Temple's bound with a proved gap for a 12-site piece of the triangular lattice in the Hubbard model

The sites, with one orbital each, lie on a triangular grid:

 1   2
   3   4   5   6
 7   8       9  10  11
                  12

The 18 nearest-neighbour bonds are 1–2–3–4–5–6, 7–8, 9–10–11–12, 1–3, 2–4, 3–7, 3–8, 4–8, 5–9, 6–9, 6–10 and 10–12. The Hamiltonian is H = −t Σ hᵢⱼ + U Σ nᵢ↑nᵢ↓, where hᵢⱼ = Σσ (c†ᵢσ cⱼσ + h.c.) hops along a bond. Here t = 1 and U = 8, so energies are in units of t.

With four electrons and total spin 0, this finite lattice model has 1,716 multiplets, with energies E₀ ≤ E₁ ≤ …. We bound E₀ from both sides, using only products of the Hamiltonian with vectors.

Bounds are rounded outwards: lower ones (including Temple's ρ) down, and upper ones (the mean energies) up. Differences and percentages come from the printed numbers.

Temple's inequality says that a state with mean energy m and variance σ² gives E₀ ≥ m − σ²/(ρ − m), provided that m < ρ ≤ E₁. It follows from ⟨(H − E₀)(H − ρ)⟩ ≥ 0. A Ritz value for E₁ is an upper bound, so it can't serve as ρ. But the repulsion is positive, so no level Eⱼ falls as U grows, and at U = 0 all are known. The one-electron levels are −3.3234, −2.8219, −1.5691, −1, −0.3579, 0.6755, 1 (three times), 1.5291, 1.6813 and 2.1863. Listing their occupations from the lowest up, the free singlets begin:

level | occupations | energy
E₀ | 22 | −12.2906
E₁ | 211 | −11.0378
E₂ | 121 | −10.5363
E₃ | 2101 | −10.4687
E₄ | 1201 | −9.9672
E₅ | 21001 | −9.8266

The free E₁ gives ρ = −11.038, but at U = 8 the best trial state has m = −10.758561, which is above it. So start from E₄ ≥ −9.968 and raise U in steps, with the start and the steps planned from the numerical low spectrum up to the final U. Eⱼ ≥ x means that at most j levels lie below x, so finding i of them in a window under x leaves at most j − i below the window, there and at all larger U. Residuals verify each value to 10⁻⁴ (0.02 s in all, without the planning).

U | known | eigenvalues found below that | conclusion
1.8 | E₄ ≥ −9.968 | −9.9763, −9.9950 | E₂ ≥ −9.996
3.4 | E₂ ≥ −9.996 | −10.0114 | E₁ ≥ −10.012

So ρ = −10.012 is valid at U = 8, whereas such a chain from E₂ or E₃ is estimated to end near −10.55 or −10.50. The trial states are Lanczos vectors grown from the free ground singlet, which has Σ⟨nᵢ↑nᵢ↓⟩ = 2×0.00723 + 2×0.02394 + 0.09436 + 0.04110 + 0.01834 + 2×0.04715 + 0.07684 + 2×0.00670 = 0.40068, and so m ≈ −12.2906 + 8×0.40068. The tridiagonal matrix begins with −9.09, 3.31, 11.96, −0.51, 3.46 on its diagonal and 4.51, 5.00, 9.05, 4.25 beside it. Lehmann's bound is Temple's for the vector of the same Krylov space that makes it highest. Widths are shares of the 1.67 that m gains in all.

Lanczos steps | m ≥ E₀ | σ² | ρ − m | Temple | width | Lehmann | width
0 | −9.085 | 20.3 | −0.927 | no bound | – | no bound | –
1 | −10.549 | 2.39 | 0.537 | −15.0 | 267% | −14.7 | 249%
2 | −10.662 | 0.435 | 0.650 | −11.34 | 41% | −11.23 | 34%
3 | −10.730 | 0.189 | 0.718 | −11.00 | 16% | −10.90 | 10%
4 | −10.7466 | 0.0614 | 0.7346 | −10.831 | 5.1% | −10.801 | 3.3%
6 | −10.7568 | 0.00999 | 0.7448 | −10.771 | 0.85% | −10.7648 | 0.48%
8 | −10.7581 | 0.00196 | 0.7461 | −10.7608 | 0.16% | −10.7596 | 0.090%
10 | −10.758489 | 0.000530 | 0.746489 | −10.75920 | 0.043% | −10.75878 | 0.017%
12 | −10.758549 | 0.000101 | 0.746549 | −10.75869 | 0.0084% | −10.758610 | 0.0037%
15 | −10.758561 | 0.0000042 | 0.746561 | −10.758567 | 0.00036% | −10.758565 | 0.00024%

Taking E₀ ≈ −10.758561, after three steps the upper bound is off by 0.029 and Temple's by 0.24. The inequality allows the admixed states to sit at ρ, 0.747 above E₀, while their typical excitation energy σ²/(m − E₀) is 0.189/0.029 ≈ 6.5. The numerical E₁ ≈ −9.405 in place of ρ would narrow Temple's last bracket by a factor of 1.81. Temple's last bound is −10.758567, and Lehmann's best gives −10.758565 ≤ E₀ ≤ −10.758561. This singlet is nondegenerate, with the next at least 0.746561 higher.